Barta and Temple with polynomials for a Coulomb-plus-quadratic potential in a ball

(a) A particle in the unit ball, with ψ = 0 on the boundary, has H = −∇² + V with V = −2/r − 12r² (ħ²/2m = 1). E₀ is its lowest energy. Enclose E₀.
(b) As in (a), with V = −3/r − 12r².
(c) As in (a), with V = −4/r − 12r².

Bounds are rounded outwards (lower ones down, upper ones up), the second level without V is rounded down, and energy variances are rounded up. Gaps and percentages come from the rounded numbers as printed.

(a) The ground state has no node, so work among radial states. Here ∇²ψ = ψ″ + 2ψ′/r, with weight r².

If ψ > 0 inside, Barta's inequality gives E₀ ≥ inf U, where U = Hψ/ψ.

For ψ = (1 − r)(1 − r/16) = 1 − 17r/16 + r²/16, Hψ = 1/(8r) + 7/4 − r/8 − 12r² + 51r³/4 − 3r⁴/4, and
  r(1 − r)(16 − r)(U − 2/5) = 2 + 108r/5 + 24r²/5 − 962r³/5 + 204r⁴ − 12r⁵ = r(r − 2/3)²[r(188 − 12r) + 318/5] + (50/9)(r − 3/5)² + 22r²/45 ≥ 0
so E₀ ≥ 2/5 = 0.4.

Without V the second level of this sector is 4π² > 39. As for hydrogen, −(1/5)∇² − 2/r ≥ −1²/(1/5) = −5, which leaves 4/5 of the kinetic energy. As
  V + 2/r + 12 = 12 − 12r² = 12(1 − r²) ≥ 0
H's second level is E₁ ≥ 156/5 − 5 − 12 > 14 = ρ. If E₁ ≥ ρ, then (H − E₀)(H − ρ) ≥ 0, so a state of mean energy η < ρ and variance σ² gives Temple's bounds η − σ²/(ρ − η) ≤ E₀ ≤ η.

For ψ = 1 − 3r/4 − 3r²/4 + r³/2, (H − 2)ψ = −1/(2r) + 4 − 3r − 23r²/2 + 8r³ + 9r⁴ − 6r⁵. Averaging over the normalized measure, ⟨rⁿ⟩ = 3/(n + 3). Then
  ‖ψ‖² = ⟨1 − 3r/2 − 15r²/16 + 17r³/8 − 3r⁴/16 − 3r⁵/4 + r⁶/4⟩ = 1 − 9/8 − 9/16 + 17/16 − 9/112 − 9/32 + 1/12 = 65/672
  (ψ, (H − 2)ψ) = ⟨−1/(2r) + 35/8 − 45r/8 − 25r²/2 + 167r³/8 + 81r⁴/8 − 49r⁵/2 + 7r⁶/4 + 9r⁷ − 3r⁸⟩ = −3/4 + 35/8 − 135/32 − 15/2 + 167/16 + 243/56 − 147/16 + 7/12 + 27/10 − 9/11 = −1453/36960
  ‖(H − 2)ψ‖² = ⟨1/(4r²) − 4/r + 19 − 25r/2 − 91r² + 124r³ + 649r⁴/4 − 286r⁵ − 107r⁶ + 282r⁷ − 15r⁸ − 108r⁹ + 36r¹⁰⟩ = 3/4 − 6 + 19 − 75/8 − 273/5 + 62 + 1947/28 − 429/4 − 107/3 + 423/5 − 45/11 − 27 + 108/13 = 5065/24024
so η = 2 + (−1453/36960)/(65/672) = 5697/3575 and σ² = (5065/24024)/(65/672) − (1453/3575)² < 2.02. Thus E₀ ≥ 5697/3575 − 2.02/(14 − 5697/3575) > 1.430.

So 1.430 ≤ E₀ ≤ 1.594, a gap of 1.7% of the kinetic energy (9.93). Numerically (uncertified) E₀ ≈ 1.5436. On the same scale the lower bounds 0.400 and 1.430 miss it by 12% and 1.1%, and the upper by 0.51%.

(b) For ψ = (1 − r)(1 − r/2 + r²/2) = 1 − 3r/2 + r² − r³/2, Hψ = −3/2 + 3r − 21r²/2 + 18r³ − 12r⁴ + 6r⁵, and
  (1 − r)(2 − r + r²)(U + 15/7) = 9/7 − 3r/7 − 117r²/7 + 237r³/7 − 24r⁴ + 12r⁵ = (r − 1/2)²[12r(r − 1/2)² + 36/7 + 111r/7] ≥ 0
so E₀ ≥ −15/7 > −2.143.

As for hydrogen, −(1/4)∇² − 3/r ≥ −(3/2)²/(1/4) = −9, which leaves 3/4 of the kinetic energy. As
  V + 3/r + 12 = 12 − 12r² = 12(1 − r²) ≥ 0
H's second level is E₁ ≥ 117/4 − 9 − 12 > 8 = ρ.

For ψ = 1 − 5r/4 + r²/4, (H + 1)ψ = −1/(2r) + 13/4 − 2r − 47r²/4 + 15r³ − 3r⁴. Averaging over the normalized measure, ⟨rⁿ⟩ = 3/(n + 3). Then
  ‖ψ‖² = ⟨1 − 5r/2 + 33r²/16 − 5r³/8 + r⁴/16⟩ = 1 − 15/8 + 99/80 − 5/16 + 3/112 = 43/560
  (ψ, (H + 1)ψ) = ⟨−1/(2r) + 31/8 − 99r/16 − 135r²/16 + 467r³/16 − 395r⁴/16 + 15r⁵/2 − 3r⁶/4⟩ = −3/4 + 31/8 − 297/64 − 81/16 + 467/32 − 1185/112 + 45/16 − 1/4 = −1/448
  ‖(H + 1)ψ‖² = ⟨1/(4r²) − 13/(4r) + 201/16 − 5r/4 − 699r²/8 + 295r³/2 + 937r⁴/16 − 681r⁵/2 + 591r⁶/2 − 90r⁷ + 9r⁸⟩ = 3/4 − 39/8 + 201/16 − 15/16 − 2097/40 + 295/4 + 2811/112 − 2043/16 + 197/2 − 27 + 27/11 = 293/1540
so η = −1 + (−1/448)/(43/560) = −177/172 and σ² = (293/1540)/(43/560) − (5/172)² < 2.48. Thus E₀ ≥ −177/172 − 2.48/(8 + 177/172) > −1.304.

So −1.304 ≤ E₀ ≤ −1.029, a gap of 2.7% of the kinetic energy (10.1). Numerically (uncertified) E₀ ≈ −1.0363. On the same scale the lower bounds −2.143 and −1.304 miss it by 11% and 2.7%, and the upper by 0.072%.

(c) For ψ = (1 − r)(1 − r + 2r²/3) = 1 − 2r + 5r²/3 − 2r³/3, Hψ = −2 + 4r/3 − 28r²/3 + 24r³ − 20r⁴ + 8r⁵, and
  (1 − r)(3 − 3r + 2r²)(U + 16/3) = 10 − 28r − 4r²/3 + 184r³/3 − 60r⁴ + 24r⁵ = r(r − 1/2)²[24(r − 3/4)² + 35/6] + 27(r − 197/324)² + 71/3888 ≥ 0
so E₀ ≥ −16/3 > −5.34.

As for hydrogen, −(1/3)∇² − 4/r ≥ −2²/(1/3) = −12, which leaves 2/3 of the kinetic energy. As
  V + 4/r + 12 = 12 − 12r² = 12(1 − r²) ≥ 0
H's second level is E₁ ≥ 26 − 12 − 12 = 2 = ρ.

For ψ = 1 − 7r/4 + r² − r³/4, (H + 4)ψ = −1/(2r) + 5 − 8r − 7r² + 20r³ − 12r⁴ + 3r⁵. Averaging over the normalized measure, ⟨rⁿ⟩ = 3/(n + 3). Then
  ‖ψ‖² = ⟨1 − 7r/2 + 81r²/16 − 4r³ + 15r⁴/8 − r⁵/2 + r⁶/16⟩ = 1 − 21/8 + 243/80 − 2 + 45/56 − 3/16 + 1/48 = 83/1680
  (ψ, (H + 4)ψ) = ⟨−1/(2r) + 47/8 − 69r/4 + 97r²/8 + 23r³ − 52r⁴ + 183r⁵/4 − 89r⁶/4 + 6r⁷ − 3r⁸/4⟩ = −3/4 + 47/8 − 207/16 + 291/40 + 23/2 − 156/7 + 549/32 − 89/12 + 9/5 − 9/44 = 437/36960
  ‖(H + 4)ψ‖² = ⟨1/(4r²) − 5/r + 33 − 73r − 26r² + 324r³ − 394r⁴ − 58r⁵ + 520r⁶ − 522r⁷ + 264r⁸ − 72r⁹ + 9r¹⁰⟩ = 3/4 − 15/2 + 33 − 219/4 − 78/5 + 162 − 1182/7 − 87/4 + 520/3 − 783/5 + 72 − 18 + 27/13 = 563/5460
so η = −4 + (437/36960)/(83/1680) = −6867/1826 and σ² = (563/5460)/(83/1680) − (437/1826)² < 2.03. Thus E₀ ≥ −6867/1826 − 2.03/(2 + 6867/1826) > −4.12.

So −4.12 ≤ E₀ ≤ −3.76, a gap of 3.4% of the kinetic energy (10.5). Numerically (uncertified) E₀ ≈ −3.784. On the same scale the lower bounds −5.34 and −4.12 miss it by 15% and 3.2%, and the upper by 0.23%.